Order of two Bloch levels at Γ in a body-centred cubic lattice with space group I4₁32

A particle in the infinite continuum has H = −∇² + V, with

V = 0.4 C₁
C₁ = sin(x + y) + sin(x − y) + cyclic

Lengths are in units of a/2π and energies of (2πħ/a)²/2m, for a cube of side a. Reciprocal vectors G = (h, j, l) have integer entries with h + j + l even, and |G|² = h² + j² + l².

At Bloch vector k = (0, 0, 0), sector A is even under (x, y, z) → (−x + π, y, −z), and odd under (x + π/2, −z + π/2, y + 3π/2). Sector B is even under (−z + π/2, y + 3π/2, x + π/2), and odd under (−x, −y + π, z). Bound their lowest levels, E_A and E_B, and Δ = E_B − E_A. “+ cyclic” adds the two images, under x → y → z → x, of all the terms before it in its sum.

Bounds are rounded outwards (lower ones down, upper ones up). Percentages, and bounds on Δ for this V, come from the printed numbers.

Term by term V ≥ −(0.4×6) = −2.4, and subdividing the cell proves V ≥ v = −1.21.

Sector A has symmetrized waves of kinetic energy 2, 4, 4, …, of which seven are needed.

function | kinetic energy t | mean square
f₁ = sin x cos y − cos x sin z | 2 | 1/2
f₂ = cos 2x | 4 | 1/2
f₃ = cos 2y + cos 2z | 4 | 1
f₄ = cos 2x sin y cos z | 6 | 1/8
f₅ = sin x sin 2y cos z − cos x sin y sin 2z | 6 | 1/4
f₆ = cos 2x cos 2y − cos 2x cos 2z | 8 | 1/2
f₇ = sin 3x cos y + cos 3x sin z | 10 | 1/2

C₁f₁ = −f₂ + (1/2) f₃ + f₅ − (1/2) f₆
Vf₁ = −0.4 f₂ + 0.2 f₃ + 0.4 f₅ − 0.2 f₆
C₁f₂ = −f₁ + 2 f₄ + f₇
Vf₂ = −0.4 f₁ + 0.8 f₄ + 0.4 f₇

So f₁ has energy θ = 2, and squared couplings (after normalization) w₂ = 0.4² = 0.16, w₃ = 0.2²×2 = 0.08, w₅ = 0.4²/2 = 0.08 and w₆ = 0.2² = 0.04. Orthogonal to f₁ and f₂, H ≥ t + v ≥ 4 − 1.21 = 2.79. So E = 1.807 is a lower bound if the Schur complement of H − E on f₁ and f₂ is nonnegative. Each other function lowers that by at most the product of its couplings over t + v − E, which leaves 1/2 × [[a, b], [b, c]], with
a = 0.193 − 0.08/0.983 − 0.08/2.983 − 0.04/4.983 ≥ 0.0767
c = 2.193 − 0.16/2.983 − 0.16/6.983 ≥ 2.1164
b = −0.4
As a > 0 and ac ≥ b², E_A ≥ 1.807. From above, f₁ + u f₂ has energy (2 − 0.8 u + 4 u²)/(1 + u²), and u = 0.19 gives E_A ≤ 1.923.

Sector B starts at t = 2, 6, 6, …, of which eight are needed.

function | t | mean square
g₁ = sin x sin y − cos y cos z | 2 | 1/2
g₂ = cos 2x cos y cos z + sin x sin y cos 2z | 6 | 1/4
g₃ = sin 2x sin y sin z − cos x cos y sin 2z | 6 | 1/4
g₄ = sin x cos 2y cos z | 6 | 1/8
g₅ = cos 2x sin 2y + sin 2y cos 2z | 8 | 1/2
g₆ = sin x sin 3y + cos 3y cos z | 10 | 1/2
g₇ = sin 2x cos 2y sin 2z | 12 | 1/8
g₈ = cos 2x cos 3y cos z − sin x sin 3y cos 2z | 14 | 1/4

C₁g₁ = g₃ − 2 g₄ − (1/2) g₅
Vg₁ = 0.4 g₃ − 0.8 g₄ − 0.2 g₅
C₁g₄ = −(1/2) g₁ − (1/2) g₂ + (1/2) g₆ + (1/2) g₇ − (1/2) g₈
Vg₄ = −0.2 g₁ − 0.2 g₂ + 0.2 g₆ + 0.2 g₇ − 0.2 g₈

Here θ = 2, and w₃ = 0.4²/2 = 0.08, w₄ = 0.8²/4 = 0.16 and w₅ = 0.2² = 0.04. Keeping g₁ and g₄, with E = 1.9239 below 6 − 1.21:
a = 0.0761 − 0.08/2.8661 − 0.04/4.8661 ≥ 0.03996
c = 1.019025 − 0.02/2.8661 − 0.04/6.8661 − 0.01/8.8661 − 0.02/10.8661 ≥ 1.00325
b = −0.2
As a > 0 and ac ≥ b², E_B ≥ 1.9239. From above, g₁ + u g₄ has energy (2 − 0.4 u + 1.5 u²)/(1 + 0.25 u²), and u = 0.2 gives E_B ≤ 1.9604.

So far 0.0009 ≤ Δ ≤ 0.1534, which already puts A lower. Now let P project on a sector's n functions of least kinetic energy, listed above or not. Ritz's upper bound ignores the rest. Schur's lower bound keeps the couplings to them, but lowers V to −1.21 among them. Aronszajn's lowers W = V + 1.21 ≥ 0 to WP(PWP)⁻¹PW, and also bounds the second level, which Temple's inequality needs.

sector | n | Ritz (upper) | Schur | Aronszajn | Temple | (upper − best lower)/splitting | time
A | 1 | 2.00 | 1.73 | 1.77 | 1.54 | 304% | 3 ms
A | 3 | 1.887 | 1.848 | 1.850 | 1.819 | 49% | 4 ms
A | 7 | 1.8596 | 1.8580 | 1.8580 | 1.8541 | 2.1% | 4 ms
A | 17 | 1.8582456 | 1.8582410 | 1.8582411 | 1.8582124 | 0.0059% | 4 ms
A | 40 | 1.85824137 | 1.85824136 | 1.85824136 | 1.85824135 | 1.3×10⁻⁵% | 6 ms
B | 1 | 2.000 | 1.908 | 1.914 | 1.899 | 114% | 3 ms
B | 4 | 1.9409 | 1.9321 | 1.9324 | 1.9288 | 11% | 3 ms
B | 9 | 1.93407 | 1.93386 | 1.93386 | 1.93347 | 0.28% | 3 ms
B | 20 | 1.93388583 | 1.93388524 | 1.93388525 | 1.93388288 | 0.00077% | 4 ms

Hence 0.07564388 ≤ Δ ≤ 0.07564447, and A is lower. Among all the levels at this k (uncertified), E_A is shared by bands 5 and 6 and E_B is shared by bands 7 to 9.

First-order perturbation theory gives Δ = 0, missing the splitting. Second order gives 2 − 0.24/2 − 0.08/4 − 0.04/6 ≈ 1.85333 for A, which is provably too low, by about 6.5% of |Δ|. For B it gives 2 − 0.24/4 − 0.04/6 ≈ 1.93333, which is provably too low, by about 0.73% of |Δ|.

With λV in place of V, the two unrounded second-order sums predict Δ ≈ 0.08 λ².

λ | predicted | certified Δ
−1 | 0.0800 | [0.0756, 0.0757]
0.25 | 0.00500 | [0.00498, 0.00499]
0.5 | 0.0200 | [0.0197, 0.0198]
1 | 0.0800 | [0.0756, 0.0757]
2 | 0.320 | [0.263, 0.264]
4 | 1.28 | [0.752, 0.753]